Spin conditions in density-matrix bounds: cyanocarbene (HCCN) with C1–C2 at 2.6 Å, (8e, 8o)

The model geometry, chosen for the triplet, is linear, with these bond lengths in Å: C1–C2 1.30; C2–N 1.21; C1–H 1.08. From there C1–C2 is set to 2.6 Å, the pieces moving rigidly. H is the Coulomb Hamiltonian of 8 electrons in the 8 natural orbitals of a CASSCF/STO-3G solution, averaged equally over ³A₂ and ¹B₁, with 6 inner orbitals (6 a₁) kept full. This finite model is defined by its integrals in double precision, and its lower bounds say nothing about the continuum.

Orbitals (C2v labels; main atomic weights):
1 (b₁), 2 (b₂): π(C2–N); N 2p 53%, C2 2p 47%
3 (a₁): σ(C1–C2); C1 2s 40%, C1 2p 39%
4 (b₁): C1 2pπ
5 (a₁): σ*(C1–C2); C2 2p 40%, C2 2s 36%
6 (b₂): C1 2pπ
7 (b₁), 8 (b₂): π*(C2–N); C2 2p 53%, N 2p 47%

The determinant Φ with occupations |22210100⟩ and unpaired spins up lies at −128.4663 hartree. E is H's lowest triplet eigenvalue, in millihartree (mEh) from there, and −E will be called the correlation energy. How much does each way of imposing the spin tighten the lower bound, and can the bounds order the triplet and the singlet of this H?

Energy bounds are rounded outwards (lower ones down, upper ones up). The gaps and percentages that follow come from the printed numbers.

⟨H⟩ is linear in the one- and two-electron density matrices (the moments), so its minimum under conditions that every state obeys is a lower bound, here certified in interval arithmetic. The minimizing moments are called the optimum. With annihilators a, occupations n = a†a and their total N, ⟨B†B⟩ ≥ 0 for any linear combination B of monomials aa (D), a†a† (Q) or a†a (G). For aaa (T1) or a†aa (T2), the three-electron terms cancel in ⟨B†B + BB†⟩ ≥ 0. T2′ is ⟨B†B + CC†⟩ ≥ 0, where C is of type a†aa and B adds single annihilators to it.

Full CI (604 ³A₂ functions) gives a state Ψ with the leading weights |22111100⟩ 0.488, |22210100⟩ 0.317, |22012100⟩ 0.067, |12111110⟩ 0.017, |21111101⟩ 0.017, |11111111⟩ 0.016 and occupations 1.885, 1.885, 1.275, 1.000, 0.725, 1.000, 0.115, 0.115. With such a weight, Φ may lie well above the Hartree–Fock determinant, which would make relative gaps look smaller. Another triplet lies only about 15 mEh higher, so an optimum may resemble a mixture of states more than Ψ. Ψ proves E ≤ −447.923 and is numerically exact, so a lower bound's gap to that is its own slack. The lowest singlet (¹B₁, led by |22211000⟩ 0.773, |22112000⟩ 0.064) is at most −426.319, the lowest quintet (⁵A₂, led by |22111100⟩ 0.862, |02111120⟩ 0.028) is at most −424.0 and the lowest septet (⁷A₂, led by |21111101⟩ 0.458, |12111110⟩ 0.458) is at most −224.7.

With only ⟨X(N − 8)⟩ = 0, for X = 1 or a†a, every spin is admitted. ⟨X(S_z − 1)⟩ = 0 admits every S ≥ 1. ⟨S²⟩ = 2 on spin-averaged moments admits mixtures, such as 2/3 singlet and 1/3 quintet (2/3×0 + 1/3×6 = 2). Those trial states give 2/3×(−426.319) + 1/3×(−424.0) ≈ −425.5, which is above E, so this mixture does no harm. One can also fix ⟨S²⟩ together with any S_z of the triplet. In the top component, S_z = 1, which is Ψ's and has 5 ↑ and 3 ↓ electrons, ⟨S₋S₊⟩ = 2 − 1×2 = 0, so ⟨XS₊⟩ = 0 as well.

Lower bounds on E, with gaps over the correlation energy (– was not run):
imposed | moments | DQG | DQG+T1 | DQG+T1+T2′ | seconds | ⟨S²⟩ at DQG
no spin | 337 | −486.0 (8.5%) | −463.54 (3.5%) | −452.61 (1.0%) | 0.09/0.2/1.2 | 1.96
S², averaged | 337 | −486.0 (8.5%) | −460.84 (2.9%) | −452.60 (1.0%) | 0.08/0.2/1.2 | 2.00
S_z = 1 alone | 840 | −471.6 (5.3%) | −454.78 (1.5%) | – | 0.4/0.9 | 2.29
S², S_z = 0 | 840 | −485.6 (8.4%) | −459.23 (2.5%) | – | 0.4/0.8 | 2.00
S², S_z = 1, S₊ | 840 | −470.3 (5.0%) | −454.54 (1.5%) | −449.817 (0.42%) | 0.4/0.8/7.3 | 2.00

The top component closes 41% of the averaged DQG gap.

With S_z = 1 alone, the DQG optimum breaks ⟨XS₊⟩ = 0 for X = a†₆↓a₆↑.
term of XS₊ | Ψ | that optimum
a†₁↑a†₆↓a₆↑a₁↓ | −0.003 | 0.002
a†₂↑a†₆↓a₆↑a₂↓ | −0.003 | 0.004
a†₃↑a†₆↓a₆↑a₃↓ | 0.036 | 0.039
a†₄↑a†₆↓a₆↑a₄↓ | 0.065 | 0.072
a†₅↑a†₆↓a₆↑a₅↓ | −0.154 | −0.100
n₆↓ − n₆↑n₆↓ | 0.065 | 0.073
a†₆↓a†₇↑a₇↓a₆↑ | −0.003 | 0.002
a†₆↓a†₈↑a₈↓a₆↑ | −0.003 | 0.002
sum | 0.000 | 0.094

Even in the top component, the DQG optimum violates T1, for example on orbitals 2 [π(C2–N)], 3 [σ(C1–C2)], 5 [σ*(C1–C2)] and 8 [π*(C2–N)]. Take B₁ = a₈↑a₅↓a₂↑ and B₂ = a₈↑a₃↓a₂↑ (braces are anticommutators).
rounded mean of | Ψ | DQG
{B₁†, B₁} = n₂↑n₅↓n₈↑ + (1−n₂↑)(1−n₅↓)(1−n₈↑) = 1 − n₂↑ − n₅↓ − n₈↑ + n₂↑n₅↓ + n₂↑n₈↑ + n₅↓n₈↑ | 0.015 | 0.017
{B₂†, B₂} = n₂↑n₃↓n₈↑ + (1−n₂↑)(1−n₃↓)(1−n₈↑) | 0.014 | −0.004
{B₁†, B₂} = [n₂↑n₈↑ − (1−n₂↑)(1−n₈↑)]a†₅↓a₃↓ = −(1 − n₂↑ − n₈↑)a†₅↓a₃↓ | −0.001 | 0.024
The last column's −0.004 for B₂ is already impossible, and the cross term makes it worse. For B = B₁ − B₂, ⟨B†B + BB†⟩ = 0.017 − 0.004 − 2×0.024 = −0.035, against 0.031 in Ψ. Alone, this 2×2 block gains next to nothing.

There too, the DQG optimum violates T2, for example on orbitals 3 [σ(C1–C2)] and 7, 8 [π*(C2–N)]. Take B₁ = a†₇↓a₇↑a₃↓ and B₂ = a†₈↓a₈↑a₃↓.
rounded mean of | Ψ | DQG
{B₁†, B₁} = n₃↓n₇↑(1−n₇↓) + (1−n₃↓)(1−n₇↑)n₇↓ = n₇↓ + n₃↓n₇↑ − n₃↓n₇↓ − n₇↑n₇↓ | 0.028 | 0.000
{B₂†, B₂} = n₃↓n₈↑(1−n₈↓) + (1−n₃↓)(1−n₈↑)n₈↓ | 0.028 | 0.000
{B₁†, B₂} = [n₃↓ + (1−n₃↓)]a†₇↑a†₈↓a₈↑a₇↓ = a†₇↑a†₈↓a₈↑a₇↓ | −0.009 | −0.012
In the last column B₁ has a mean square of about zero, which by Cauchy–Schwarz leaves no room for such a cross term. For B = B₁ + B₂, ⟨B†B + BB†⟩ = 0.000 + 0.000 − 2×0.012 = −0.024, against 0.038 in Ψ. Alone, this 2×2 block gains next to nothing.

With averaged moments, the DQG optimum violates T1, for example on orbitals 3 [σ(C1–C2)] and 5 [σ*(C1–C2)]. For B = a₅↓a₅↑a₃↑, {B†, B} = n₃↑n₅↑n₅↓ + (1−n₃↑)(1−n₅↑)(1−n₅↓) = 1 − n₃↑ − n₅↑ − n₅↓ + n₃↑n₅↑ + n₃↑n₅↓ + n₅↑n₅↓ has the rounded mean 0.000 in the averaged Ψ, but −0.067 in that optimum.

The singlet is bounded with averaged moments and ⟨S²⟩ = 0. With the top component's bounds and the two trial energies, that encloses its height above the triplet.
conditions | singlet ≥ | at least | at most
DQG | −457.9 | −457.9 − (−447.923) = −9.977 | −426.319 − (−470.3) = 43.981
DQG+T1 | −436.85 | −436.85 − (−447.923) = 11.073 | −426.319 − (−454.54) = 28.221
DQG+T1+T2′ | −429.81 | −429.81 − (−447.923) = 18.113 | −426.319 − (−449.817) = 23.498
DQG+T1 proves that the triplet is the lower of the two in these orbitals, and the last rung pins the splitting to a width of 5.385, or 25% of the trial energies' difference.